The hyperfine ground state of a manganese ion with 7 nuclei

A spin 2, S₁, has H = Σ A S₁·I (model values, MHz) with 1 × ⁵⁵Mn (I = 5/2, A = 50), 2 × ¹⁴N (I = 1, A = 40), 2 × ¹H (I = 1/2, A = 10) and 2 × ¹H (I = 1/2, A = 2). Bound the lowest energy E₀.

Bounds are rounded outwards (lower ones down, upper ones up), term by term in the sums for δ. Errors come from the printed bounds.

E₀ is at least the sum of the minima of H's parts, and for spins a ≤ b a dot product lies between −a(b+1) and ab. Nucleus by nucleus, E₀ ≥ −50×2×(5/2 + 1) − 2×40×1×(2 + 1) − 2×10×(1/2)×(2 + 1) − 2×2×(1/2)×(2 + 1) = −626.

Call the groups' total spins S₂ to S₅. A star of bonds has no sign problem, so by Perron–Frobenius the ground state has each at its largest size, K = 5/2 for S₂, 2×1 = 2 for S₃, 2×1/2 = 1 for S₄ and 2×1/2 = 1 for S₅. Lieb–Mattis gives its total spin, S = |5/2 + 2 + 1 + 1 − 2| = 9/2. The collinear state gives E₀ ≤ −2×(50×5/2 + 40×2 + 10×1 + 2×1) = −434, and group by group E₀ ≥ −50×2×(5/2 + 1) − 40×2×(2 + 1) − 10×1×(2 + 1) − 2×1×(2 + 1) = −626.

Slice the couplings into nested layers, each with one coupling to a sum of spins S(…):
  10 S₁·S₂ ≥ −10×2×(5/2 + 1) = −70
  30 S₁·S(2,3) ≥ −30×2×(9/2 + 1) = −330
  8 S₁·S(2,3,4) ≥ −8×2×(11/2 + 1) = −104
  2 S₁·S(2,3,4,5) ≥ −2×2×(13/2 + 1) = −30
So E₀ ≥ −534.

Split S₁ into 4 spins 1/2, and minimize each alone. For spin 1/2 and A > 0 the ground state has every group up and the central spin down, mixed with single flip-flops. Its energy is −ΣAK/2 − δ, where the secular equation reads δ = Σ A²K/(2ΣAK + 2δ − A). Here 2ΣAK = 434 and A²K = 50²×5/2 = 6250, 40²×2 = 3200, 10²×1 = 100, 2²×1 = 4. The right side falls with δ, so upper and lower bounds alternate, starting from half the largest A:
  δ ≤ 25 gives δ ≥ 6250/434 + 3200/444 + 100/474 + 4/482 ≥ 14.4 + 7.2 + 0.21 + 0.008 = 21.818
  δ ≥ 21.818 gives δ ≤ 6250/427.636 + 3200/437.636 + 100/467.636 + 4/475.636 ≤ 14.62 + 7.32 + 0.22 + 0.009 = 22.169
  δ ≤ 22.169 gives δ ≥ 6250/428.338 + 3200/438.338 + 100/468.338 + 4/476.338 ≥ 14.591 + 7.3 + 0.213 + 0.008 = 22.112
  δ ≥ 22.112 gives δ ≤ 6250/428.224 + 3200/438.224 + 100/468.224 + 4/476.224 ≤ 14.596 + 7.303 + 0.214 + 0.009 = 22.122
So E₀ ≥ −4×(434/4 + 22.122) = −522.488.

From above, couple spins of sizes a and b to c (a ⊗ b → c), step by step. In a coupled state Sᵢ acts as gᵢS(X) (projection theorem), with g = 1 at first. Joining X to Y adds the energy G times the product S(X)·S(Y), where G = Σ A gᵢgⱼ over the bonds between them:
  Align S(2,3) to 9/2: g = 4/9 for spin 2 and 5/9 for spin 5/2.
  Align S(4,5) to 2: g = 1/2.
  S₁ with S(2,3), 2 ⊗ 9/2 → 5/2: product (8.75 − 6 − 24.75)/2 = −11, G = 50×(5/9) + 40×(4/9) = 410/9, energy −4510/9; g scales by (6 − 11)/8.75 = −4/7 and 11/7.
  S(1,2,3) with S(4,5), 5/2 ⊗ 2 → 9/2: product (24.75 − 8.75 − 6)/2 = 5, G = 10×(−4/7)×(1/2) + 2×(−4/7)×(1/2) = −24/7, energy −120/7.
So E₀ ≤ −4510/9 − 120/7 = −32650/63, with S = 9/2.

Diagonalizing 60 states certifies −520.90 ≤ E₀ ≤ −520.89 MHz. Measured from the upper end, and relative to the 86.89 that it gains below the collinear state, the errors are 121% for nuclei, 121% for groups, 15% for layers, 1.8% for δ and 3.0% for the coupled state. At total Sᶻ = 9/2, ⟨Sᶻ⟩ ≈ −1.503 for S₁, 2.191 for S₂, 1.820 for S₃, 0.993 for S₄ and 1.000 for S₅, which add up to it apart from rounding.